Josephson array at offset charge 1/2 on the chain: moment bootstrap

On the infinite chain, each site has a phase θ and an integer charge n = −i∂/∂θ. A site has 2 neighbours. With ν = n − 1/2 and θ_ij = θ_i − θ_j,
H = ½ Σ ν_i² − 0.2 Σ_⟨ij⟩ cos θ_ij.
Bound the ground-state energy per site, e.

Bounds and proved ranges are rounded outwards (lower ends down, upper ends up). Gaps come from the rounded bounds.

A first lower bound is an uncertainty relation. Let C + iS = 0.2 Σ_j exp i(θ − θ_j) around a site, so that C² + S² ≤ 0.16. For A = ν − i(3/4)S, A†A ≥ 0 reads ν² ≥ ¾C − (9/16)S². A site's energy is at least ½ν² − ½C ≥ (9/32)C² − (1/8)C − 0.045, so e ≥ −53/900. Using instead ν² ≥ 1/4 and C ≤ 0.4 gives −0.075.

Trial states give the upper bounds 0.0643 from a mean-field product with ⟨n⟩ = 0.50 and |⟨exp iθ⟩| = 0.60; 0.0542 from a product of clusters of 4 sites; 0.0523, 0.0495, 0.0490 and 0.0490 from matrix-product states of bond dimension 2, 4, 8 and 12.

The bootstrap works with the moments of a large periodic lattice's ground state, which stays a ground state when averaged over the space group, complex conjugation, the global phase and (θ, ν) → (−θ, −ν). Let 1 be a neighbour of site 0, with a prime for another such neighbour, and average over the choices. Products are Weyl-ordered. Then
e = ½⟨ν²⟩ − 0.2⟨cos(θ₀ − θ₁)⟩.
Minimizing this under constraints that the ground state obeys gives a lower bound. For any operators O, the matrix ⟨O†O′⟩ is positive (positivity), and ⟨[H, O]⟩ = 0 (stationarity). As no O can lower the energy, the matrix G(O, O′) = ½⟨O†[H, O′] + O′†[H, O]⟩ is positive too (stability). For example,
⟨[H, ν₀ exp i(θ₀ − θ₁)]⟩ = −0.1 − 0.1⟨cos(θ₁ − θ₁′)⟩ − ⟨ν₀ν₁ cos(θ₀ − θ₁)⟩ + ⟨ν₀² cos(θ₀ − θ₁)⟩ + 0.1⟨cos(2θ₀ − 2θ₁)⟩ + 0.1⟨cos(2θ₀ − θ₁ − θ₁′)⟩ = 0
G(ν, ν) = 0.2⟨cos(θ₀ − θ₁)⟩
G(exp(iθ), exp(iθ)) = 1/2
G(ν exp(iθ), ν exp(iθ)) = 1/8 + (3/2)⟨ν²⟩ + 0.2⟨cos(θ₀ − θ₁)⟩
G(exp(iθ), ν exp(iθ)) = 1/4 + ⟨ν²⟩

The first rung is positivity for the operators 1, ν₀, and ν_j and exp ±iθ_0j for the 2 neighbours j of site 0. Later rungs add stationarity and stability, which grow with the moments in use, and these groups of operators (not counting any that the first rung has):
phases (15 operators): exp iθ within seven steps
far (24 operators): ν and exp iθ_ij on bonds with an end within four steps
two-step (6 operators): exp iθ_ik for two-step paths ijk that contain site 0
doubles (18 operators): exp 2iθ_ij on bonds with an end within two steps, and exp ±i(θ_ji + θ_jk) for paths ijk that contain site 0
kicks (38 operators): exp iθ_i times 1, ν_i, ν_j or exp iθ_ij on the same bonds
currents (24 operators): ν_i exp ±iθ_ij there
integers: ⟨O†N(N − 1)O′⟩ is positive for phase factors O, as N = n₀ or n₀ + n_j is a whole number
Each dual certificate is checked in interval arithmetic. Its residual is controlled by a priori bounds from ⟨ν²⟩ ≤ 0.66, which holds because e is at most the energy of n = 0.

Each row keeps the earlier constraints. Where there was a choice, the first column shows the gap that each candidate would leave, and the best was taken. Gaps to 0.0490 are relative to the best trial state's gain over the state n = 0, which is 1/8 − 0.0490 = 0.0760.
gap if added | added | moments | largest matrix | e ≥ | gap | seconds (other candidates excluded)
– | first rung | 7 | 8 | −0.0484 | 128% | 0.01
phases 128%, far 120%, two-step 118%, doubles 106%, kicks 96%, currents 99%, integers 72%, stationarity 128%, stability 128% | integers | 21 | 8 | −0.0060 | 72% | 0.02
phases 72%, far 63%, two-step 65%, doubles 54%, kicks 23%, currents 26%, stationarity 69%, stability 72% | kicks | 100 | 38 | 0.0319 | 23% | 0.06
phases 22%, far 23%, two-step 23%, doubles 23%, currents 16%, stationarity 19%, stability 17% | currents | 129 | 38 | 0.0369 | 16% | 0.08
phases 15%, far 16%, two-step 16%, doubles 15%, stationarity 16%, stability 16% | phases | 145 | 46 | 0.0374 | 15% | 0.1
far 15%, two-step 15%, doubles 15%, stationarity 15%, stability 15% | two-step | 175 | 46 | 0.0377 | 15% | 0.1
far 15%, doubles 14%, stationarity 15%, stability 15% | doubles | 206 | 56 | 0.0380 | 14% | 0.1
far 14%, stationarity 14%, stability 14% | far | 329 | 80 | 0.0386 | 14% | 0.2
stationarity 13%, stability 13% | stability | 668 | 80 | 0.0393 | 13% | 1
– | stationarity | 668 | 80 | 0.0398 | 12% | 1
The last rung has 63 stationarity equations. Its gap is 91% without integers, 15% without currents, 14% without doubles, 14% without far, 13% without two-step, 13% without stability, 13% without stationarity, 13% without kicks and still 12% without phases.

Some optimal moments of the first and last rungs follow. They are uncertified, and quantities at an optimum use their unrounded values. Extremizing a moment on the last rung, with the energy held below the best trial state's, proves a range for it. A dash marks a first-rung moment that isn't in e.
moment | first rung | last rung | proved range
⟨ν²⟩ | 0.068 | 0.267 | 0.258 to 0.295
⟨cos(θ₀ − θ₁)⟩ | 0.413 | 0.467 | 0.401 to 0.492
⟨ν₀ν₁⟩ | – | −0.09 | −0.16 to 0.01
⟨cos(2θ₀ − 2θ₁)⟩ | – | 0.021 | −0.011 to 0.074
At the last optimum, G(exp(iθ), ν exp(iθ))² ≤ G(exp(iθ), exp(iθ)) G(ν exp(iθ), ν exp(iθ)) reads 0.517² ≤ 0.500 × 0.618. In all, 0.0398 ≤ e ≤ 0.0490.

With integers, kicks, currents, phases and two-step added, at other Josephson couplings:
factor | e ≥ | trial state's e | ⟨ν²⟩
1/4 | 0.1049 | 0.1083 | 0.249 to 0.264
1/2 | 0.0837 | 0.0900 | 0.249 to 0.283
2 | −0.068 | −0.047 | 0.25 to 0.44
4 | −0.312 | −0.276 | 0.29 to 0.65